An off-centre donor in a parabolic dot

The confinement has ω_x = 1, ω_y = 1 and ω_z = 1. In effective atomic units and without spin, H = ½p² + ½x² + ½y² + ½(z − 0.5)² − 1/r. Enclose E, the lowest level with L_z = m = 0, in the 3D continuum.

Bounds, including intermediate ones, are rounded outwards (lower ones down, upper ones up), and each ε up to which W ≥ 0 is proved is rounded down. Gaps and percentages come from the printed numbers.

Expanded, H = H₀ − 1/r with H₀ = ½p² + ½ρ² + ½z² − ½z + 0.125, where ρ² = x² + y². Its transverse frequency is 1. Its spectrum in the sector starts at E₀ = 1 + 0.5·1 = 1.5.

Dropping the harmonic terms leaves the Coulomb level n = 1, so E ≥ −1/2. Giving 0.315p² to the attraction puts its level n = 1 at −0.5/0.63. Then H₀ − 0.315p² starts at 1.5·√0.37 ≥ 0.912. Together, E ≥ 0.118. From above, the trial function e^(−λr) with nℓ = 1s has ⟨H⟩ = 0.5λ² − λ + 0.125 + 1.5/λ², and λ = 1.7 gives E ≤ 0.390.

To prove E ≥ ε, show that H − ε has no negative eigenvalue. For a share t of the kinetic energy, write H − ε = [t(p² + λ²)/2 − 1/r] + W. The bracket is diagonal in the Sturmians, which are Coulomb functions with the common exponent λ and ⟨1/r⟩ = 1. Its entries are tλn − 1, with n = radial nodes + ℓ + 1, so only the first few are negative. If W ≥ 0, then W ≥ WP(PWP)⁻¹PW for any projector P (Aronszajn), and with P on a few Sturmians that leaves a finite matrix. For one function φ, with w = ⟨s, Wφ⟩ on each Sturmian s, the determinant changes sign, so that one negative eigenvalue is lifted, if ⟨φ, Wφ⟩ + Σw²/(tλn − 1) < 0. Sturmians left out of a table have w = 0.

Take t = 0.441, λ = 2 and ε = 0.239. Then H₀ − 0.2205p² starts at 1.5·√0.559 ≥ 1.1214. That is at least ε + tλ²/2 = 1.121, so W ≥ 0. For the single Sturmian φ with nℓ = 1s,
  Wφ = [1.118/r − 2.114 + ½ρ² + ½z² − ½z]φ.
The table has each operator's element between s and φ at λ = 1. By scaling, w is their sum with the weights −2.114/2 = −1.057, 0.5/2³ = 0.0625, 0.5/2³ = 0.0625 and −0.5/2² = −0.125, plus 1.118 for s = φ.
s (nℓ) | overlap | ρ² | z² | z | w | tλn − 1 | w²/(tλn − 1)
1s | 1 | 2 | 1 | 0 | 0.24850 | −0.118 | −0.52332
2s | −√2/2 | −3√2 | −3√2/2 | 0 | 0.34966 | 0.764 | 0.16003
2p | 0 | 0 | 0 | √2 | −0.17678 | 0.764 | 0.040905
3s | 0 | 2√3 | √3 | 0 | 0.32476 | 1.646 | 0.064076
3p | 0 | 0 | 0 | −√2/2 | 0.088388 | 1.646 | 0.0047463
3d | 0 | −√6 | √6 | 0 | 0 | 1.646 | 0
4s | 0 | −1 | −1/2 | 0 | −0.093750 | 2.528 | 0.0034767
4d | 0 | 1 | −1 | 0 | 0 | 2.528 | 0
The last column and ⟨φ, Wφ⟩ = 0.24850 add up to −0.0016 < 0. That lifts the bracket's only negative entry, so E ≥ 0.239.

Now P takes all Sturmians with n ≤ N. The upper bound is Rayleigh–Ritz's in the same shells, with its own λ, and both are checked in interval arithmetic.
N | functions | λ | t | lower | upper | gap/binding | seconds, given λ
1 | 1 | 2 | 0.441 | 0.239 | 0.39 | 0.12 | 0.03
2 | 3 | 2.7 | 0.281 | 0.2470 | 0.283 | 0.029 | 0.03
3 | 6 | 3.5 | 0.1809 | 0.2490 | 0.2592 | 0.0082 | 0.03
5 | 15 | 2.5 | 0.3163 | 0.25174 | 0.25221 | 3.8e-4 | 0.04
7 | 28 | 2.5 | 0.3163 | 0.2518488 | 0.251869 | 1.6e-5 | 0.06
10 | 55 | 4 | 0.1421 | 0.25185308 | 0.25185379 | 5.7e-7 | 0.09
The binding energy obeys 1.24814621 ≤ E₀ − E ≤ 1.24814692, and relative gaps use its lower end. The earlier lower bounds fall short of the best upper one by 60% (free atom), 11% (shared kinetic energy) and 1.0% (one-function projection). For a host like GaAs (mass 0.067, permittivity 12.5) the energy unit is 11.7 meV, so this level lies about 14.6 meV below E₀.

Perturbation theory from −1/2 adds 1.625 at first order, and −8.0625 (ℓ = 0) and −0.5625 (ℓ = 1) at second order. Its total, −7.50, is below the best lower bound by 621% of the binding energy.

Keeping only the lowest angular momenta, at N = 7 and the same λ, with t searched afresh:
max ℓ | its weight in ψ at N = 10 (uncertified) | lower | upper
0 | 0.9652 | 0.2487 | 0.305
1 | 0.0341 | 0.25180 | 0.2536
2 | 6.4e-4 | 0.251842 | 0.251902
3 | 8.9e-6 | 0.2518479 | 0.251870
4 | 1.0e-7 | 0.2518487 | 0.251869

At N = 7 and λ = 2.5, a small t leaves more Sturmians with tλn < 1, and a large t makes W ≥ 0 fail sooner:
t | 1/(tλ) | W ≥ 0 is proved up to ε = | lower
0.03 | 13.3 | 1.383 | none found
0.08 | 5.00 | 1.188 | 0.2501
0.2 | 2.00 | 0.716 | 0.25157
0.3163 | 1.26 | 0.25185 | 0.2518488
0.63 | 0.635 | −1.057 | −1.06

The best Ritz function's moments (uncertified), with the first trial's in brackets, are ⟨1/r⟩ ≈ 1.50 (1.70), ⟨ρ²⟩ ≈ 0.652 (0.692), ⟨z²⟩ ≈ 0.386 (0.346) and ⟨z⟩ ≈ 0.216 (0).

Other levels, bounded the same way:
sector | level | lower | upper | level − E ≥ | ≤
m = 1 | 1 | 1.7424 | 1.7425 | 1.4905 | 1.4907
m = 2 | 1 | 2.9021 | 2.9022 | 2.6502 | 2.6504

The sector's lowest level of H + gz is concave in g, and its slope is the mean ⟨z⟩. So the chords between lower bounds at ±g and E ≤ 0.25185379 enclose that mean.
g | lower at g | lower at −g | mean ≥ | ≤
0.1 | 0.27114915 | 0.22781949 | 0.192 | 0.241
0.01 | 0.25399164 | 0.24966719 | 0.2137 | 0.2187
0.002 | 0.25228457 | 0.25141968 | 0.2153 | 0.2171